A quantum Hall bilayer at total filling 2/3 of a Landau level that is 90% n = 1 and 10% n = 0, with Yukawa repulsion

Spin-polarized electrons, half in each of two infinite planes, are confined to a Landau level that is 90% n = 1 and 10% n = 0, at total filling ν = 2/3, with no tunnelling. Lengths are in magnetic lengths ℓ, and energies in e²/ℓ. The pair potential is v(r) = exp(−0.3r)/r, with transform v̂(k) = 2π/√(k² + 0.09). The level's form factor is F = 1 − (9/20)x, with x = k². Between the layers it is v_o = v(√(r² + d²)), for separations d = 0.4, 1 and 3. We bound ε, the least interaction energy per particle less the uniform mean field, in this projected model.

Bounds are rounded outwards: lower ones and their terms down, and upper ones (the trial states' energies) up. Gaps and percentages come from the printed numbers.

A particle has on average aₘ ≥ 0 partners of relative angular momentum m in its own layer, and bₘ ≥ 0 in the other. The guiding centres Rⱼ have three nonnegative structure factors s = ⟨|Σⱼσⱼ exp(ik·Rⱼ)|²⟩/N, averaged over angles. In s₊, σ = 1 and the mean density's peak is removed; in s₋, σ = ±1 by layer; and in sₓ, σ flips the layer. With [f] = ∫s f exp(−x/2) dx, x = k² and Laguerre's Lₘ(x),

aₘ = 2/3 − 2(−1)ᵐ + ([Lₘ]₊ + [Lₘ]₋)/2, bₘ = 2/3 + ([Lₘ]₊ − [Lₘ]₋)/2, [Lₘ]ₓ = (−1)ᵐ(2 − bₘ).

The last relation holds because swapping a pair's labels is, by the statistics, swapping its positions. Likewise aₘ = 0 for even m. With U_± = F²(v̂ ± v̂_o)/(8π), ε = ε₀ + ([U₊]₊ + [U₋]₋)/2, where ε₀ = −½∫(U₊ + U₋) exp(−x/2) dx = −0.33093, rounded down. Since s ≥ 0, any W ≤ U has [W] ≤ [U], and any Y ≥ 0 has [Y] ≥ 0. A certificate is a W whose moment the constraints bound from below. Interval arithmetic proves each inequality for all x > 0.

d = 0.4.
W₊ = 0.05335L₀ + 0.00765L₁ + 0.04545L₂ + 0.00445L₃ = 0.1109 − 0.1119x + 0.0588x²/2 − 0.00445x³/6 ≤ U₊
W₋ = 0.03495L₀ + 0.00775L₁ + 0.02625L₂ + 0.00205L₃ = 0.071 − 0.0664x + 0.0324x²/2 − 0.00205x³/6 ≤ U₋
Y = 0.0002L₀ − 0.0001L₁ + 0.0001L₂ − 0.0001L₃ = 0.0001 + 0.0002x − 0.0002x²/2 + 0.0001x³/6 ≥ 0

x | 0.5 | 1 | 2.4 | 2.5 | 4 | 8 | 13.5
U₊ | 0.3393 | 0.1201 | 0.0016 | 0.0037 | 0.1143 | 0.7846 | 2.146
W₊ | 0.0622 | 0.0277 | 0.0014 | 0.0033 | 0.0862 | 0.7176 | 2.134
U₋ | 0.0517 | 0.0247 | 0.0005 | 0.0012 | 0.0439 | 0.4037 | 1.347
W₋ | 0.0418 | 0.0205 | 0.0002 | 0.0009 | 0.0427 | 0.4017 | 1.286
Y | 0.0002 | 0.0002 | 0.0002 | 0.0002 | 0.0004 | 0.0038 | 0.0256

So [W₊]₊ + [W₋]₋ − [Y]ₓ = 0.2752 − 0.2218ν + 0.0186b₀ + 0.0154a₁ + 0.0193b₂ + 0.0065a₃ + 0.0025b₃, and ε ≥ −0.33093 + 0.06366 = −0.26727.

d = 1.
W₊ = 0.0515L₀ + 0.0105L₁ + 0.0395L₂ + 0.0045L₃ = 0.106 − 0.103x + 0.053x²/2 − 0.0045x³/6 ≤ U₊
W₋ = 0.0485L₀ + 0.0105L₁ + 0.0375L₂ + 0.0045L₃ = 0.101 − 0.099x + 0.051x²/2 − 0.0045x³/6 ≤ U₋

x | 0.5 | 1 | 2.3 | 2.6 | 4 | 8.7 | 11.6 | 15
U₊ | 0.2862 | 0.0979 | 0.0002 | 0.0053 | 0.0896 | 0.7535 | 1.345 | 2.172
W₊ | 0.0610 | 0.0288 | 0.0002 | 0.0042 | 0.0700 | 0.7218 | 1.306 | 1.992
U₋ | 0.1048 | 0.0469 | 0.0002 | 0.0036 | 0.0686 | 0.6796 | 1.260 | 2.084
W₋ | 0.0578 | 0.0268 | −0.0009 | 0.0028 | 0.0650 | 0.6759 | 1.213 | 1.822

So [W₊]₊ + [W₋]₋ = 0.294 − 0.212ν + 0.003b₀ + 0.021a₁ + 0.002b₂ + 0.009a₃, and ε ≥ −0.33093 + 0.07633 = −0.25460.

d = 3.
W₊ = 0.0465L₀ + 0.008L₁ + 0.0385L₂ + 0.0045L₃ = 0.0975 − 0.0985x + 0.052x²/2 − 0.0045x³/6 ≤ U₊
W₋ = W₊ ≤ U₋

x | 0.5 | 1 | 2.5 | 4 | 7 | 9.5 | 15
U₊ | 0.2150 | 0.0756 | 0.0024 | 0.0793 | 0.4342 | 0.8660 | 2.128
W₊ | 0.0547 | 0.0243 | 0.0020 | 0.0715 | 0.4248 | 0.8652 | 1.939
U₋ | 0.1760 | 0.0693 | 0.0024 | 0.0789 | 0.4339 | 0.8658 | 2.128

So [W₊]₊ + [W₋]₋ = 0.29 − 0.195ν + 0.016a₁ + 0.009a₃, and ε ≥ −0.33093 + 0.08000 = −0.25093.

Upper bounds come from Hartree–Fock states. In a coherent one every electron is in the layers' even superposition, and in a staggered one each layer has its own shifted copy of the pattern.

State | d = 0.4 | d = 1 | d = 3
coherent uniform occupation | −0.1825 | −0.1557 | −0.1253
coherent stripes | −0.2244 (period 4.8) | −0.1931 (period 4.8) | −0.1533 (period 4.8)
coherent triangular Wigner crystal | −0.2309 (of holes) | −0.1988 (of holes) | −0.1577 (of holes)
coherent triangular crystal of 2-particle bubbles | −0.2245 (of holes) | −0.1935 (of holes) | −0.1537 (of holes)
coherent triangular crystal of 3-particle bubbles | −0.2087 (of holes) | −0.1802 (of holes) | −0.1442 (of holes)
staggered stripes | −0.2113 (period 8.6) | −0.2000 (period 5) | −0.1992 (period 4.7)
staggered triangular Wigner crystal | −0.2134 | −0.2136 | −0.2137
staggered square Wigner crystal | −0.2111 | −0.2122 | −0.2127
staggered square crystal of 2-particle bubbles | −0.2146 | −0.2044 | −0.1948

Optimized lower bounds follow, first from the pair constraints up to a given m, and last with one group of them left out.

Constraints | d = 0.4 | d = 1 | d = 3 | Time
s ≥ 0 alone | −0.3310 | −0.3310 | −0.3310 | –
m ≤ 1 | −0.3310 | −0.3310 | −0.3310 | 0.06 s
m ≤ 3 | −0.2663 | −0.2531 | −0.2505 | 0.1 s
m ≤ 5 | −0.2648 | −0.2529 | −0.2505 | 0.1 s
m ≤ 7 | −0.2638 | −0.2521 | −0.2505 | 0.2 s
m ≤ 11 | −0.2635 | −0.2515 | −0.2489 | 0.4 s
m ≤ 15 | −0.2633 | −0.2510 | −0.2481 | 0.5 s
m ≤ 19 | −0.2632 | −0.2509 | −0.2481 | 0.8 s
m ≤ 19 without the statistics' zeros | −0.2657 | −0.2525 | −0.2498 | –
m ≤ 18 without aₘ ≥ 0 | −0.2638 | −0.2513 | −0.2489 | –
m ≤ 19 without bₘ ≥ 0 | −0.2733 | −0.2523 | −0.2481 | –
m ≤ 19 without sₓ ≥ 0 | −0.2632 | −0.2509 | −0.2481 | –

With gaps relative to the best trial energy:
At d = 0.4, −0.2632 ≤ ε ≤ −0.2309 (14%).
At d = 1, −0.2509 ≤ ε ≤ −0.2136 (17%).
At d = 3, −0.2481 ≤ ε ≤ −0.2137 (16%).

The first amplitudes at the relaxations' optima are uncertified, and 0 means under 0.0005.

m | 0 | 1 | 2 | 3 | 4 | 5 | 6 | 7
pseudopotential Vₘ in a layer | 0.407 | 0.241 | 0.245 | 0.134 | 0.0936 | 0.0710 | 0.0563 | 0.0459
d = 0.4, Vₘ across | 0.320 | 0.215 | 0.185 | 0.125 | 0.0908 | 0.0696 | 0.0554 | 0.0454
d = 0.4, aₘ | 0 | 0 | 0 | 0.52 | 0 | 4.66 | 0 | 0.56
d = 0.4, bₘ | 0 | 2.20 | 0 | 0.51 | 1.19 | 0 | 0 | 0
d = 1, Vₘ across | 0.228 | 0.169 | 0.136 | 0.104 | 0.0800 | 0.0634 | 0.0515 | 0.0427
d = 1, aₘ | 0 | 0.13 | 0 | 0 | 0 | 5.08 | 0 | 1.21
d = 1, bₘ | 0 | 2.05 | 0 | 1.34 | 0.47 | 0 | 0 | 0
d = 3, Vₘ across | 0.0825 | 0.0691 | 0.0583 | 0.0495 | 0.0422 | 0.0363 | 0.0314 | 0.0273
d = 3, aₘ | 0 | 0.12 | 0 | 0 | 0 | 5.10 | 0 | 1.19
d = 3, bₘ | 0.30 | 1.53 | 0 | 1.05 | 1.13 | 0 | 0 | 0